A gap by homotopy, when a simple bound is too crude: 8 electrons in 6 orbitals of glycolonitrile

Glycolonitrile (C₂H₃NO, SMILES OCC#N, with its heavy atoms numbered from the left). Bond lengths in Å: C2–C3 1.45; C3–N 1.14. We keep 8 electrons in 6 localized RHF/6-31G orbitals, and freeze the other 22. Filled in the mean field: 1 = σ(C2–C3), 2 = sp(N), 3 = p(O), 4 = π(C3–N). Empty: 5 = π*(C3–N), 6 = σ*(C2–C3).
H = Σ h_pq E_pq + ½ Σ (pq|rs) (E_pq E_rs − δ_qr E_ps), where E_pq = a†_p↑ a_q↑ + a†_p↓ a_q↓. It is defined by these rounded integrals, in millihartree, with h_pq = h_qp and (pq|rs) = (qp|rs) = (rs|pq). Any others are small, and are set to zero.
h11 = −3397, h22 = −3086, h33 = −2517, h44 = −3060, h55 = −2770, h66 = −2295, h12 = 22, h13 = −24, h14 = 38, h15 = 34, h16 = 185, h23 = −3, h24 = 6, h25 = −10, h26 = 27, h34 = 6, h35 = 17, h36 = −31, h45 = 43, h46 = 1, h56 = −8
(11|11) = 714, (11|22) = 247, (11|33) = 278, (11|44) = 386, (11|55) = 425, (11|66) = 657, (22|22) = 768, (22|33) = 144, (22|44) = 478, (22|55) = 509, (22|66) = 238, (33|33) = 763, (33|44) = 186, (33|55) = 195, (33|66) = 302, (44|44) = 518, (44|55) = 530, (44|66) = 364, (55|55) = 564, (55|66) = 401, (66|66) = 663
(12|12) = 1, (13|13) = 2, (14|14) = 23, (15|15) = 34, (16|16) = 152, (24|24) = 41, (25|25) = 58, (26|26) = 3, (35|35) = 2, (36|36) = 7, (45|45) = 160, (46|46) = 13, (56|56) = 24
(11|12) = 9, (11|13) = −9, (11|14) = −3, (11|15) = −4, (11|16) = −26, (11|23) = 1, (11|25) = 1, (11|26) = 11, (11|34) = −4, (11|35) = −4, (11|36) = 25, (11|45) = 123, (11|46) = −2, (11|56) = −1, (22|12) = −5, (22|13) = −4, (22|15) = −1, (22|16) = −43, (22|26) = −31, (22|34) = 7, (22|35) = −11, (22|36) = 7, (22|45) = −172, (22|46) = −2, (22|56) = 3, (33|12) = 3, (33|13) = 5, (33|14) = −13, (33|15) = −13, (33|16) = 38, (33|23) = −2, (33|24) = −2, (33|25) = 4, (33|26) = 7, (33|34) = 1, (33|35) = 25, (33|36) = −45, (33|45) = 33, (33|46) = 3, (33|56) = 3, (44|12) = −5, (44|13) = −8, (44|16) = −82, (44|23) = 1, (44|26) = −13, (44|34) = 2, (44|35) = −10, (44|36) = 13, (44|45) = −29, (44|46) = −2, (44|56) = 1, (55|12) = −5, (55|13) = −9, (55|16) = −95, (55|23) = 1, (55|26) = −14, (55|34) = 2, (55|35) = −10, (55|36) = 15, (55|45) = −25, (55|46) = −3, (66|12) = 9, (66|13) = −5, (66|14) = −2, (66|15) = −2, (66|16) = 14, (66|23) = 1, (66|26) = 12, (66|34) = −3, (66|35) = −2, (66|36) = 23, (66|45) = 112, (66|46) = −1, (66|56) = −1
(12|16) = 6, (12|45) = 1, (13|14) = −2, (13|15) = −2, (13|16) = 11, (13|25) = 1, (13|45) = −3, (13|46) = 1, (13|56) = 1, (14|15) = 27, (14|16) = −1, (14|24) = −3, (14|25) = −4, (14|34) = −1, (14|35) = −2, (14|36) = 1, (14|45) = 1, (14|46) = −15, (14|56) = −22, (15|24) = 1, (15|25) = −11, (15|34) = −1, (15|35) = −2, (15|36) = 1, (15|45) = 1, (15|46) = −19, (15|56) = −27, (16|26) = 8, (16|35) = 3, (16|36) = −4, (16|45) = −37, (16|46) = 1, (23|24) = 2, (23|25) = −2, (24|25) = −46, (24|56) = 3, (25|26) = 1, (25|35) = 1, (25|45) = −1, (25|46) = 5, (25|56) = 4, (26|34) = −1, (26|35) = 1, (26|45) = 13, (34|45) = −5, (34|46) = 1, (34|56) = 1, (35|36) = −3, (35|45) = 3, (35|46) = 1, (35|56) = 2, (36|45) = 6, (36|46) = −1, (45|56) = −2, (46|56) = 17

The aim is a proved window on the lowest singlet level, starting from an operator below H whose levels can be written down. The exact low levels and their states were computed first, by diagonalization. No proof relies on them, but they were used to pose the problem, and help to choose where to start, which bounds to try or keep and when to stop. A ket such as |2u22d0⟩ is the normalized, spin-adapted configuration with those occupations n1, n2, …, where u and d are single electrons that raise and lower the running spin by ½ (Condon–Shortley phases, creators in orbital order). Numbers are shown rounded, so 0.00 need not be exactly zero, and bounds are rounded outwards. Any number whose inputs aren't all shown comes from unrounded values, and a list of the lowest or largest may stop within a tie.

Setting up
E₁ ≤ E₂ ≤ … are the levels of H on the 105 singlet configurations of 8 electrons.
Measure energies from ⟨222200|H|222200⟩ = −14615. The mean field of |222200⟩, F_pq = h_pq + Σ_r n_r [(pq|rr) − ½(pr|rq)], has F11 = −887, F22 = −622, F33 = −540, F44 = −506, F55 = 294, F66 = 652, F12 = 25, F13 = −51, F14 = 9 and F34 = 15, with the rest at most 6 in size.
The lowest diagonal energies:
  |222200⟩ at 0
  ⟨2u22d0|H|2u22d0⟩ = F55 − F22 − (22|55) + 2(25|25) = 294 + 622 − 509 + 2·58 = 523 (sp(N) → π*)
  ⟨222ud0|H|222ud0⟩ = F55 − F44 − (44|55) + 2(45|45) = 294 + 506 − 530 + 2·160 = 590 (π → π*)
  ⟨22u2d0|H|22u2d0⟩ = F55 − F33 − (33|55) + 2(35|35) = 294 + 540 − 195 + 2·2 = 643 (p(O) → π*)

A trial state for E₁
Let ψ be the normalized lowest state in a trial space of selected configurations, with the mean μ (an upper bound), the residual r = (H − μ)ψ and the variance σ² = |r|². Select |222200⟩. Then μ = 0.0 and σ² = 58700. Adding a configuration f, with residual r and Δ = H_ff − μ, should lower μ by the second-order gain √(Δ²/4 + r²) − Δ/2 ≈ r²/Δ. Each addition cancels its share of σ², but brings new residuals.
Candidates to add:
  |222020⟩ (π² → π*²): r = 160, Δ = 882, gain 28, share 44%
  |202220⟩: r = 58, Δ = 1244, gain 2.7, share 6%
  |u22dud⟩: r = 56, Δ = 1376.5, gain 2.3, share 5%
  |022202⟩ (σ² → σ*²): r = 152, Δ = 2131, gain 11, share 39%
Add |222020⟩ and |022202⟩, the best two of these for μ. Then μ = −38.46 and σ² = 9370. If the first level is E and the second is at least β > μ, then ⟨(H − E)(H − β)⟩ ≥ 0 gives Temple's bound E ≥ μ − σ²/(β − μ), whose last term is the loss.

Dropping every square
For any occupations ν, put ρ_pp = n_p − ν_p and, for p < q, ρ_pq = E_pq + E_qp. With a and b running over these pairs, H = c + Σ u_a ρ_a + W, where W = ½ Σ (a|b) ρ_a ρ_b and u_pq = h_pq + Σ_r [ν_r (pq|rr) − ½(pr|rq)]. Any part of W with a positive definite matrix is a sum of squares and can be dropped, as in Onsager's argument.
Take ν from |222200⟩, so that u_pq = F_pq + ½ Σ_r (ν_r − 1)(pr|rq):
  u11 = −887 + ½(714 + 1 + 2 + 23 − 34 − 152) = −610
  u22 = −622 + ½(1 + 768 + 41 − 58 − 3) = −247.5
  u33 = −540 + ½(2 + 763 − 2 − 7) = −162
  u44 = −506 + ½(23 + 41 + 518 − 160 − 13) = −301.5
  u55 = 294 + ½(34 + 58 + 2 + 160 − 564 − 24) = 127
  u66 = 652 + ½(152 + 3 + 7 + 13 − 24 − 663) = 396
  u26 = 0 + ½(6 − 31 − 4 − 12) = −20.5
  u36 = 2 + ½(11 − 45 + 1 − 2 − 23) = −27
  u12 = 27, u13 = −50.5, u14 = 6.5, u15 = −0.5, u16 = −14, u23 = −2.5, u24 = 2.5, u34 = 15.5, u35 = 14, u45 = −19, u46 = −2, u56 = 5.5
There W has the mean ½ Σ (pq|pq)⟨ρ_pq²⟩ = 34 + 152 + 58 + 3 + 2 + 7 + 160 + 13 = 429, so c = −429. The rounded matrix (a|b) is positive definite, by an exact check, once 1 is added to each (pq|pq) with p < q. As ρ_pq² ≤ 4, this shows that W ≥ −½·1·4·15 = −30. That leaves the one-electron operator 2183 + Σ u_pq E_pq. Rotating the orbitals to diagonalize u turns its diagonal into −618.0, −246.5, −156.2, −304.0, 128.4 and 398.2. The lowest fillings in this sector:
  222200, one singlet: 2183 − 2·617.97 − 2·246.5 − 2·156.18 − 2·303.96 = −466.2
  221210, one singlet: −466.2 + 156.2 + 128.4 = −181.6
  212210, one singlet: −466.2 + 246.5 + 128.4 = −91.3
  222110, one singlet: −466.2 + 304.0 + 128.4 = −33.8
  221201, one singlet: −466.2 + 156.2 + 398.2 = 88.2
  220220, one singlet: −466.2 + 2·156.2 + 2·128.4 = 103.0
So E₁ ≥ −467, E₂ ≥ −182, E₄ ≥ −34 and E₅ ≥ 88. With β = −182, which isn't above μ, there's no bound yet.

Putting the squares back gradually
Call that one-electron operator B. As V = H − B ≥ 0, every level of H(s) = B + sV rises with s. So start from a level of B that is high enough, and raise s, so that the level below rises towards it. A lower bound on that level there holds for all larger s, which leaves one level fewer to follow (Goerisch's and Plum's homotopy).
The eigenvalues θ₁ ≤ θ₂ ≤ … of H in a trial space of selected configurations (Ritz values) bound the levels from above. Their unit vectors φ_k, with the largest coefficient positive, have residuals r_k = (H − θ_k)φ_k outside that space. Lehmann's bound is Temple's for m states at once. If level m + 1 is at least β > θ_m, then levels 1 to m are at least the eigenvalues, in order, of the matrix L_kl = θ_k δ_kl − r_k·r_l/√((β − θ_k)(β − θ_l)). For every s, select the 85 configurations with at most three electrons moved from |222200⟩. Each bound is L's top eigenvalue. At each stage, scan all the remaining s up to 1, in steps of 0.02, and take the one with the highest bound plus 15s, which favours long steps. The rows show that s, up to two others near it and the one nearest the estimate. The homotopy was run from each of B's levels 3 to 8, in each of two trial spaces. The run below was picked, among those of at most four stages that raise s at least twice, for a wide gap at a low cost. A run with more stages reached β = 97 (computed).
At s = 0, θ₄ = −34 belongs to 0.98|222ud0⟩ − 0.10|22u2d0⟩ + …, in which ⟨V⟩ = 631. So it should reach β = 88 near s = 122/631 = 0.19. From the scan:
  s = 0.1: θ₄ = 28.8, L44 = 28.8 − 1.62/59.2 = 28.8, level 4 ≥ 28
  s = 0.18: θ₄ = 78.3, L44 = 78.33 − 5.24/9.67 = 77.8, level 4 ≥ 77
  s = 0.2: θ₄ = 90.6, too far
  s = 0.22: θ₄ = 102.9, too far
Take s = 0.18, so E₄ ≥ 77.
At s = 0.18, θ₃ = 19 belongs to 0.98|2u22d0⟩ + 0.11|22u2d0⟩ + …, in which ⟨V⟩ = 589. So it should reach β = 77 near s = 0.18 + 58/589 = 0.28. From the scan:
  s = 0.18: θ₃ = 18.9, L33 = 18.9 − 4.46/58.1 = 18.8, level 3 ≥ 18
  s = 0.2: θ₃ = 30.7, L33 = 30.66 − 6.92/46.3 = 30.5, level 3 ≥ 30
  s = 0.26: θ₃ = 65.3, L33 = 65.3 − 21.3/11.7 = 63.5, level 3 ≥ 63
  s = 0.28: θ₃ = 76.8, L33 = 76.7566 − 29.23/0.2434 = −43.3, the other entries lift the top eigenvalue to 39.6, level 3 ≥ 39
Take s = 0.26, so E₃ ≥ 63.
At s = 0.26, θ₂ = 24 belongs to 0.96|22u2d0⟩ − 0.16|2u22d0⟩ + …, in which ⟨V⟩ = 769. So it should reach β = 63 near s = 0.26 + 39/769 = 0.31. From the scan:
  s = 0.28: θ₂ = 39.7, L22 = 39.7 − 5.36/23.3 = 39.5, level 2 ≥ 39
  s = 0.3: θ₂ = 55.0, L22 = 54.96 − 6.88/8.04 = 54.1, level 2 ≥ 54
  s = 0.32: θ₂ = 70.1, too far
Take s = 0.3, so E₂ ≥ 54.

Closing the window on E₁
With β = 54, E₁ ≥ −38.46 − 9370/92.5 = −140. From here, aim for a window of at most 5 on E₁.

Improving the trial state for E₁
The largest |r| are 57 on |u22dud⟩, 50 on |202220⟩ and 37 on |022022⟩. Totals above each cut:
  above 20: four configurations, gain 5.0, share 84%
  above 10: nine configurations, gain 5.7, share 95%
  above 5: 15 configurations, gain 5.9, share 98%
  above 3: 23 configurations, gain 6.0, share 99.4%
This step's goal is to bring the window on E₁ below 4.6. Of the cuts on |r| that were tried (50, 30, 20, 10 and 5), take the highest that meets the goal. Add all above 5, and then any whose new residuals are above it, which takes the trial space from three to 20 configurations. Then μ = −44.33 and σ² = 239. So E₁ ≥ −44.3297 − 238.9/98.33 = −46.76.

Result
So E₁ lies in [−46.76, −44.32], a window of 2.44. Diagonalization gives E₁ = −44.492 and E₂ = 426 (computed).

A second case: two C–H σ bonds and one C–O σ bond of glycolonitrile with its C2–H7 bond stretched to 1.25 Å

Glycolonitrile (C₂H₃NO, SMILES OCC#N, with its heavy atoms numbered from the left), with its C2–H7 bond stretched from 1.10 to 1.25 Å. Bond lengths in Å: O–C2 1.41; C2–H6 1.10. We keep 6 electrons in 6 localized RHF/cc-pVDZ orbitals, and freeze the other 24. Filled in the mean field: 1 = σ(O–C2), 2 = σ(C2–H6), 3 = σ(C2–H7). Empty: 4 = σ*(C2–H7), 5 = σ*(O–C2), 6 = σ*(C2–H6).
Now H has these integrals:
h11 = −3309, h22 = −2987, h33 = −2834, h44 = −2175, h55 = −2351, h66 = −2121, h12 = −118, h13 = −121, h14 = −19, h15 = 213, h16 = −14, h23 = −122, h24 = −30, h25 = 45, h26 = −341, h34 = −374, h35 = 38, h36 = −26, h45 = −5, h46 = 10, h56 = 2
(11|11) = 813, (11|22) = 391, (11|33) = 382, (11|44) = 391, (11|55) = 697, (11|66) = 400, (22|22) = 704, (22|33) = 397, (22|44) = 404, (22|55) = 437, (22|66) = 634, (33|33) = 646, (33|44) = 600, (33|55) = 421, (33|66) = 399, (44|44) = 606, (44|55) = 431, (44|66) = 407, (55|55) = 670, (55|66) = 444, (66|66) = 626
(12|12) = 11, (13|13) = 11, (14|14) = 12, (15|15) = 180, (16|16) = 13, (23|23) = 17, (24|24) = 20, (25|25) = 25, (26|26) = 153, (34|34) = 156, (35|35) = 21, (36|36) = 18, (45|45) = 24, (46|46) = 20, (56|56) = 25
(11|12) = 15, (11|13) = 14, (11|14) = −2, (11|15) = 87, (11|16) = −4, (11|23) = −4, (11|24) = −12, (11|25) = −37, (11|26) = 90, (11|34) = 94, (11|35) = −32, (11|36) = −14, (11|45) = −18, (11|46) = −25, (11|56) = −14, (22|12) = 12, (22|13) = −2, (22|14) = −10, (22|15) = −87, (22|16) = 23, (22|23) = 15, (22|24) = 5, (22|25) = −3, (22|26) = 8, (22|34) = 103, (22|35) = 15, (22|36) = 26, (22|45) = 25, (22|46) = 8, (22|56) = −13, (33|12) = −2, (33|13) = 17, (33|14) = 23, (33|15) = −77, (33|16) = −11, (33|23) = 23, (33|24) = 27, (33|25) = 13, (33|26) = 89, (33|34) = 7, (33|35) = −8, (33|36) = 7, (33|45) = −15, (33|46) = 7, (33|56) = 25, (44|12) = 2, (44|13) = 12, (44|14) = 18, (44|15) = −82, (44|16) = −7, (44|23) = 16, (44|24) = 21, (44|25) = 7, (44|26) = 96, (44|34) = −3, (44|35) = −4, (44|36) = 3, (44|45) = −9, (44|46) = 2, (44|56) = 19, (55|12) = 12, (55|13) = 12, (55|14) = −2, (55|15) = 26, (55|16) = −4, (55|23) = 3, (55|24) = −6, (55|25) = −24, (55|26) = 108, (55|34) = 113, (55|35) = −21, (55|36) = −8, (55|45) = −8, (55|46) = −20, (55|56) = −4, (66|12) = 8, (66|13) = 3, (66|14) = −5, (66|15) = −86, (66|16) = 17, (66|23) = 10, (66|24) = 2, (66|26) = −2, (66|34) = 106, (66|35) = 8, (66|36) = 19, (66|45) = 17, (66|46) = 2, (66|56) = −7
(12|13) = −1, (12|14) = −2, (12|15) = −9, (12|16) = 9, (12|23) = −1, (12|24) = −3, (12|25) = −15, (12|26) = 9, (12|34) = 3, (12|35) = −1, (12|45) = 2, (12|46) = −2, (12|56) = −13, (13|14) = 10, (13|15) = −8, (13|16) = −3, (13|24) = 2, (13|26) = 3, (13|34) = 9, (13|35) = −13, (13|36) = −3, (13|45) = −13, (13|46) = −1, (13|56) = 3, (14|15) = −8, (14|16) = −4, (14|23) = 2, (14|24) = 4, (14|25) = 2, (14|34) = −2, (14|35) = −12, (14|36) = −1, (14|45) = −15, (14|46) = 1, (14|56) = 4, (15|16) = −7, (15|23) = −2, (15|24) = 1, (15|25) = −4, (15|26) = −37, (15|34) = −38, (15|35) = −5, (15|36) = 1, (15|45) = −8, (15|46) = 4, (15|56) = −7, (16|24) = −2, (16|25) = −12, (16|26) = −4, (16|34) = −1, (16|35) = 3, (16|36) = 4, (16|45) = 4, (16|46) = 1, (16|56) = −16, (23|24) = 16, (23|25) = 5, (23|26) = 9, (23|34) = 7, (23|35) = 3, (23|36) = 14, (23|46) = 14, (23|56) = 2, (24|25) = 8, (24|26) = 5, (24|34) = −2, (24|35) = 1, (24|36) = 14, (24|45) = −3, (24|46) = 17, (24|56) = 5, (25|26) = −7, (25|35) = 5, (25|36) = 3, (25|45) = 2, (25|46) = 5, (25|56) = 20, (26|34) = 43, (26|36) = −5, (26|45) = 4, (26|46) = −6, (26|56) = 8, (34|35) = −6, (34|36) = 3, (34|45) = 5, (34|46) = −4, (34|56) = 6, (35|36) = 6, (35|45) = 20, (35|46) = 4, (36|45) = 4, (36|46) = 17, (36|56) = −2, (45|46) = 1, (45|56) = −2, (46|56) = 1

The aim is a proved window on the lowest singlet level, starting from an operator below H whose levels can be written down. Again the exact levels and states were used to pose the problem, and help to choose where to start, which bounds to try or keep and when to stop.

Setting up
E₁ ≤ E₂ ≤ … are the levels of H on the 175 singlet configurations of 6 electrons.
Measure energies from ⟨222000|H|222000⟩ = 2h11 + 2h22 + 2h33 + (11|11) + (22|22) + (33|33) + 4(11|22) + 4(11|33) + 4(22|33) − 2(12|12) − 2(13|13) − 2(23|23) = −2·3309 − 2·2987 − 2·2834 + 813 + 704 + 646 + 4·391 + 4·382 + 4·397 − 2·11 − 2·11 − 2·17 = −11495. The mean field of |222000⟩ has F11 = −972, F22 = −735, F33 = −658, F44 = 427, F55 = 533, F66 = 561, F12 = −95, F13 = −93, F23 = −91, F45 = −15 and F46 = −14, with the rest at most 6 in size.
The lowest diagonal energies:
  |222000⟩ at 0
  ⟨22ud00|H|22ud00⟩ = F44 − F33 − (33|44) + 2(34|34) = 427 + 658 − 600 + 2·156 = 797 (σ(C2–H7) → σ*(C2–H7))
  ⟨2u2d00|H|2u2d00⟩ = F44 − F22 − (22|44) + 2(24|24) = 427 + 735 − 404 + 2·20 = 798 (σ(C2–H6) → σ*(C2–H7))
  |22u0d0⟩ at 812, |22u00d⟩ at 856

A trial state for E₁
Select |222000⟩. Then μ = 0.0 and σ² = 97900.
Candidates to add:
  |220200⟩ (σ(C2–H7)² → σ*(C2–H7)²): r = 156, Δ = 1334, gain 18, share 25%
  |2udu0d⟩: r = −57, Δ = 1358.5, gain 2.4, share 3%
  |202002⟩ (σ(C2–H6)² → σ*(C2–H6)²): r = 153, Δ = 1692, gain 14, share 24%
  |022020⟩ (σ(O–C2)² → σ*(O–C2)²): r = 180, Δ = 2065, gain 16, share 33%
Add |220200⟩, |202002⟩ and |022020⟩, the best three of these for μ. Then μ = −46.4 and σ² = 17600.

Dropping every square
Take ν from |222000⟩, so that u_pq = F_pq + ½ Σ_r (ν_r − 1)(pr|rq):
  u11 = −972 + ½(813 + 11 + 11 − 12 − 180 − 13) = −657
  u22 = −735 + ½(11 + 704 + 17 − 20 − 25 − 153) = −468
  u33 = −658 + ½(11 + 17 + 646 − 156 − 21 − 18) = −418.5
  u44 = 427 + ½(12 + 20 + 156 − 606 − 24 − 20) = 196
  u55 = 533 + ½(180 + 25 + 21 − 24 − 670 − 25) = 286.5
  u66 = 561 + ½(13 + 153 + 18 − 20 − 25 − 626) = 317.5
  u15 = 0 + ½(87 − 15 − 13 + 15 − 26 + 16) = 32
  u12 = −79.5, u13 = −76.5, u14 = −4.5, u16 = −4.5, u23 = −71.5, u24 = −3.5, u25 = 5, u34 = 0.5, u35 = 2.5, u36 = −2, u45 = −10, u46 = −13, u56 = 7
There W has the mean ½ Σ (pq|pq)⟨ρ_pq²⟩ = 12 + 180 + 13 + 20 + 25 + 153 + 156 + 21 + 18 = 598, so c = −598. The rounded matrix (a|b) is positive definite, by an exact check, once 0.5 is added to each (pq|pq) with p < q. As ρ_pq² ≤ 4, this shows that W ≥ −½·0.5·4·15 = −15. That leaves the one-electron operator 2474 + Σ u_pq E_pq. Rotating the orbitals to diagonalize u turns its diagonal into −718.7, −459.6, −366.4, 193.7, 286.6 and 320.8. The lowest fillings in this sector:
  222000, one singlet: 2474 − 2·718.65 − 2·459.6 − 2·366.4 = −615.3
  221100, one singlet: −615.3 + 366.4 + 193.7 = −55.2
  221010, one singlet: −615.3 + 366.4 + 286.6 = 37.7
  212100, one singlet: −615.3 + 459.6 + 193.7 = 38.0
  221001, one singlet: −615.3 + 366.4 + 320.8 = 71.9
  212010, one singlet: −615.3 + 459.6 + 286.6 = 130.9
  212001, one singlet: −615.3 + 459.6 + 320.8 = 165.1
So E₁ ≥ −616, E₂ ≥ −56, E₅ ≥ 71 and E₆ ≥ 130. With β = −56, which isn't above μ, there's no bound yet.

Putting the squares back gradually
For every s, select the 120 configurations with at most three electrons moved from |222000⟩. The homotopy was run from each of B's levels 3 to 8, in each of three trial spaces. The run below was picked, among those of at most four stages that raise s at least twice, for a wide gap at a low cost. A run with more stages reached β = 241 (computed).
At s = 0, θ₅ = 72 belongs to 0.81|22u00d⟩ − 0.51|2u200d⟩ + …, in which ⟨V⟩ = 755. So it should reach β = 130 near s = 58/755 = 0.08. From the scan:
  s = 0.02: θ₅ = 87.0, L55 = 86.95 − 0.0416/43.05 = 86.95, level 5 ≥ 86
  s = 0.06: θ₅ = 117.0, L55 = 116.97 − 0.345/13.0 = 116.9, level 5 ≥ 116
  s = 0.08: θ₅ = 131.9, too far
  s = 0.1: θ₅ = 146.8, too far
Take s = 0.06, so E₅ ≥ 116.
At s = 0.06, θ₄ = 84 belongs to 0.74|2u2d00⟩ − 0.46|u22d00⟩ + …, in which ⟨V⟩ = 758. So it should reach β = 116 near s = 0.06 + 32/758 = 0.10. From the scan:
  s = 0.06: θ₄ = 83.8, L44 = 83.8 − 0.289/32.2 = 83.8, level 4 ≥ 83
  s = 0.1: θ₄ = 114.0, L44 = 114.02 − 0.874/1.98 = 113.6, level 4 ≥ 113
  s = 0.14: θ₄ = 143.9, too far
Take s = 0.1, so E₄ ≥ 113.
At s = 0.1, θ₃ = 107 belongs to 0.80|22u0d0⟩ − 0.53|2u20d0⟩ + …, in which ⟨V⟩ = 689. So it should reach β = 113 near s = 0.1 + 6/689 = 0.11. From the scan:
  s = 0.1: θ₃ = 107.3, L33 = 107.26 − 1.45/5.74 = 107.0, level 3 ≥ 107
  s = 0.12: θ₃ = 121.0, too far
Take s = 0.1, so E₃ ≥ 107.
At s = 0.1, θ₂ = 22 belongs to 0.82|22ud00⟩ − 0.55|2u2d00⟩ + …, in which ⟨V⟩ = 763. So it should reach β = 107 near s = 0.1 + 85/763 = 0.21. From the scan:
  s = 0.16: θ₂ = 67.4, L22 = 67.43 − 2.88/39.6 = 67.4, level 2 ≥ 67
  s = 0.2: θ₂ = 97.4, L22 = 97.39 − 5.33/9.61 = 96.8, level 2 ≥ 96
  s = 0.22: θ₂ = 112.3, too far
Take s = 0.2, so E₂ ≥ 96.

Closing the window on E₁
With β = 96, E₁ ≥ −46.4 − 17600/142 = −171. From here, aim for a window of at most 5 on E₁.

Improving the trial state for E₁
The largest |r| are 53 on |2udu0d⟩, 47 on |u2dud0⟩ and 46 on |ud20ud⟩. Totals above each cut:
  above 30: eight configurations, gain 7.0, share 71%
  above 10: 23 configurations, gain 9.0, share 94%
  above 5: 36 configurations, gain 9.3, share 98%
  above 3: 50 configurations, gain 9.4, share 99.4%
This step's goal is to bring the window on E₁ below 4.6. Of the cuts on |r| that were tried (50, 30, 20, 10 and 5), take the highest that meets the goal. Add all above 5, and then any whose new residuals are above it, which takes the trial space from four to 50 configurations. Then μ = −54.99 and σ² = 409. So E₁ ≥ −54.992 − 409/151 = −57.71.

Result
So E₁ lies in [−57.71, −54.99], a window of 2.72. Diagonalization gives E₁ = −55.168 and E₂ = 642 (computed).